Heat-bath dynamics of an Ising chain with a three-spin coupling

Each site of an infinite chain has a spin + or −. A configuration's weight has a factor 2 for each triple of consecutive spins whose product is +, 1/2 for each pair of equal neighbours and 1/2 for each + spin. At rate 1 each site is redrawn given all the others. Bound the generator's gap Δ in equilibrium.

All bounds are rounded outwards (lower ones down, upper ones up). The percentage width comes from the printed bounds, as does the percentage after “at least”, which is rounded down.

Minus the generator is H = Σhᵢ, with projectors hᵢ = 1 − (conditional average over site i). In each context, with a dot for that site, the odds of +:− are
1:1 in ++·++ ++·−− +−·−+ −−·++
1:4 in ++·+− ++·−+ +−·++ −+·++ −+·−− −−·+−
1:16 in +−·+− −+·+− −+·−+
4:1 in +−·−− −−·−+
16:1 in −−·−−

Path coupling gives Δ ≥ κ if a one-site difference between two copies always heals faster, by κ, than it spreads. It spreads to a neighbour at the difference of that neighbour's two flip rates. The worst contexts, one for each net rate:
context | healing rate | spreading rates at offsets −2,−1,1,2 | net
+++−·+−+− | 1 | 3/10, 3/10, 63/85, 12/85 | −41/85
+++−·+−++ | 1 | 3/10, 3/10, 63/85, 3/10 | −109/170
−+−−·−−+− | 1 | 12/85, 63/85, 63/85, 12/85 | −13/17
++−−·−−+− | 1 | 3/10, 63/85, 63/85, 12/85 | −157/170
++−−·−−++ | 1 | 3/10, 63/85, 63/85, 3/10 | −92/85
So it fails.

On 2 free sites (in parentheses) between fixed ones, the nonzero blocks of H are
++(++,+−,−+,−−)++ (and 4 more with this spectrum): [[10,−5,−5,0], [−5,13,0,−8], [−5,0,13,−8], [0,−2,−2,4]]/10, eigenvalues 0, 7/10, 13/10, 2
++(++,+−,−+,−−)+− (and 5 more with this spectrum): [[221,−136,−85,0], [−34,170,0,−136], [−85,0,245,−160], [0,−34,−10,44]]/170, characteristic polynomial x(x − 2)(425x² − 850x + 407), eigenvalues 0, (85 − 3√34)/85, (85 + 3√34)/85, 2
+−(++,+−,−+,−−)−+ (and 3 more with this spectrum): [[160,−80,−80,0], [−5,22,0,−17], [−5,0,22,−17], [0,−68,−68,136]]/85, eigenvalues 0, 22/85, 148/85, 2
−+(++,+−,−+,−−)+−: [[136,−68,−68,0], [−17,97,0,−80], [−17,0,97,−80], [0,−5,−5,10]]/85, eigenvalues 0, 73/85, 97/85, 2

On 3 free sites, the slowest blocks of H are
+−(+++,++−,+−+,+−−,−++,−+−,−−+,−−−)−+: [[432,−136,−160,0,−136,0,0,0], [−34,330,0,−136,0,−160,0,0], [−10,0,180,−85,0,0,−85,0], [0,−34,−85,153,0,0,0,−34], [−34,0,0,0,330,−160,−136,0], [0,−10,0,0,−10,30,0,−10], [0,0,−85,0,−34,0,153,−34], [0,0,0,−136,0,−160,−136,432]]/170, eigenvalues 0, 0.210, 0.764, 1.49, 1.73, …
+−(+++,++−,+−+,+−−,−++,−+−,−−+,−−−)−− (and 1 more with this spectrum): [[381,−85,−160,0,−136,0,0,0], [−85,381,0,−136,0,−160,0,0], [−10,0,129,−34,0,0,−85,0], [0,−34,−136,204,0,0,0,−34], [−34,0,0,0,306,−136,−136,0], [0,−10,0,0,−34,54,0,−10], [0,0,−85,0,−34,0,129,−10], [0,0,0,−136,0,−160,−160,456]]/170, eigenvalues 0, 0.238, 0.862, 1.37, 1.63, …

A short certificate, checked exactly, is M = 0.5{h₁,h₂} + 0.5{h₂,h₃} + {h₁,h₃} + ΣᵢΣ_P aᵢ(P) Pᵢ ≥ 0, where h = ΣP, with one projector P for each context:
context | a₁, a₂, a₃ | 1 − Σa
++·++ | 0.2, 0.6, 0.11 | 0.09
++·+−, −+·+− | 0, 0.8, 0.11 | 0.09
++·−+ | 0.2, −0.15, 0.86 | 0.09
++·−− | 0.4, −0.35, 0.86 | 0.09
+−·++ | 0.8, −0.2, 0.31 | 0.09
+−·+− | 0.3, 0.55, 0.06 | 0.09
+−·−+ | 0.35, 0.25, 0.31 | 0.09
+−·−− | 0.4, 0.5, 0.01 | 0.09
−+·++ | 0.2, 0.8, −0.09 | 0.09
−+·−+ | 0.1, 0.55, 0.26 | 0.09
−+·−− | 0.12, 0.3, 0.49 | 0.09
−−·++ | 0.9, −0.4, 0.41 | 0.09
−−·+− | 0.5, 0.3, 0.11 | 0.09
−−·−+ | 0, 0.5, 0.41 | 0.09
−−·−− | 0.2, 0.5, 0.21 | 0.09
The anticommutators have total weight 1 at each distance up to 2, as in H², and farther terms commute and have products ≥ 0. So the translates of M add up to at most H² − 0.09H, and Δ ≥ 0.09.

The transfer matrix on ++, +−, −+, −− is [[2,4,0,0], [0,0,2,4], [1,8,0,0], [0,0,4,2]]/4. From 16x⁴ − 16x³ − 12x² − 18x + 9 = 0 its top eigenvalue is 1.711, with left vector (1, 6.246, 4.842, 5.160) and right (1, 1.211, 1.562, 1.290). Unrounded, these give P(+++) = 0.013, P(++−) = 0.031, P(+−+) = 0.125, P(+−−) = 0.207, P(−++) = 0.031, P(−+−) = 0.301, P(−−+) = 0.207, P(−−−) = 0.085.

Upper bounds. A test function Σₓe^(ikx)uₓ gives Δ ≤ f/S, its Dirichlet form over its variance, per site. Below, [w] is 1 where the string w occurs and 0 elsewhere. For u = spin at k = 2π/3, f sums probability × rate × |change|² over one direction of each move that contributes: ++(−→+)++ 0.001096 × 1/2 × 4; ++(−→+)+− 0.01062 × 1/5 × 4; ++(−→+)−+ 0.01370 × 1/5 × 4; ++(−→+)−− 0.005657 × 1/2 × 4; −+(−→+)++ 0.01062 × 1/5 × 4; −+(−→+)+− 0.1028 × 1/17 × 4; −+(−→+)−+ 0.1326 × 1/17 × 4; −+(−→+)−− 0.05479 × 1/5 × 4; +−(−→+)++ 0.01370 × 1/5 × 4; +−(−→+)+− 0.1326 × 1/17 × 4; +−(−→+)−+ 0.04278 × 1/2 × 4; +−(−→+)−− 0.01767 × 4/5 × 4; −−(−→+)++ 0.005657 × 1/2 × 4; −−(−→+)+− 0.05479 × 1/5 × 4; −−(−→+)−+ 0.01767 × 4/5 × 4; −−(−→+)−− 0.007298 × 16/17 × 4. S is the Fourier sum of the covariances at all distances, and both come from unrounded values. The best few distinct bounds from each length of string, with k the best multiple of π/2 or π/3 for each u:
u | mean | covariance at distance 0, 1, … | k | S | f | Δ ≤
spin | −0.248 | 0.938, −0.389, −0.0131 | 2π/3 | 1.713 | 0.4641 | 0.271
[+−] | 0.332 | 0.222, −0.110, 0.00326 | 2π/3 | 0.4176 | 0.1404 | 0.337
[−−] | 0.292 | 0.207, 0.0000309, −0.0604 | 2π/3 | 0.3775 | 0.1052 | 0.279
[+−−] | 0.207 | 0.164, −0.0428, −0.0428 | 2π/3 | 0.364 | 0.133 | 0.366
[−+−] | 0.301 | 0.210, −0.0905, 0.0123 | 2π/3 | 0.3734 | 0.1043 | 0.280
[+−−+] | 0.146 | 0.125, −0.0214, −0.0214, 0.0371 | 2π/3 | 0.274 | 0.0772 | 0.282
Optimizing u on 3, 4, 5, 7, 9 sites (4, 8, 16, 64, 256 parameters, 0.6 s) gives Δ ≤ 0.201, 0.1951, 0.1945, 0.1940, 0.1939 at k = 17π/24.

Lower bounds. Let εₘ be the least nonzero level of m consecutive terms with the worst fixed boundary. Terms more than 2 apart commute, so their products are ≥ 0, and ‖h‖ ≤ 1. Squaring the block and adding its translates, as Knabe did, then gives Δ ≥ (mεₘ − 2²)/(m − 2), which no length below makes positive. More flexibly, a semidefinite program makes Σᵢⱼhᵢhⱼ/(m − |i − j|) − γΣhᵢ/m + Y⊗1 − 1⊗Y ≥ 0 on the block, where Y acts on the excited states of m − 1 terms, within each class of strings that they connect. Over all translates Y cancels and only distant products are missing, so H² ≥ γH and Δ ≥ γ.
m | largest matrix | εₘ ≥ | that boundary | unknowns in Y | γ | seconds
3 | 8 | 0.2099 | +−…−+ | 96 | 0.147 | 0.07
4 | 16 | 0.2186 | +−…+− | 448 | 0.172 | 0.2
5 | 32 | 0.2142 | +−…−− | 1920 | 0.183 | 3
6 | 64 | 0.1974 | +−…−+ | 7936 | 0.1889 | 94
7 | 128 | 0.2025 | +−…+− | – | not run | 0.2
8 | 256 | 0.2050 | +−…−− | – | not run | 0.7

What mattered at m = 5. Each version of that inequality is limited by a worst block state (uncertified), whose products at distance 0, 1, … add up to about the best γ, in units of its energy. With Y = 0 it has 20, 26, 8, 26, 20% of its energy on successive terms, whereas Y forces equal shares.
version | % of its energy in the leading contexts | products by distance | γ
Y = 0 | −+·−−: 25, −−·+−: 25, −−·−−: 19, +−·+−: 7, the rest: 24 | 1.000, −0.865, −0.142, 0.005, 0.001 | none
no products beyond distance 2 | −−·−−: 19, −+·−−: 13, −−·+−: 13, +−·+−: 12, the rest: 43 | 1.000, −0.731, −0.110 | 0.159
full | −−·−−: 16, −+·−−: 13, −−·+−: 13, +−·−−: 12, the rest: 46 | 1.000, −0.712, −0.118, 0.012, 0.002 | 0.183

So 0.1889 ≤ Δ ≤ 0.1939, a width of 2.6% of the upper bound. The level ε₈ exceeds Δ by at least 5.7%.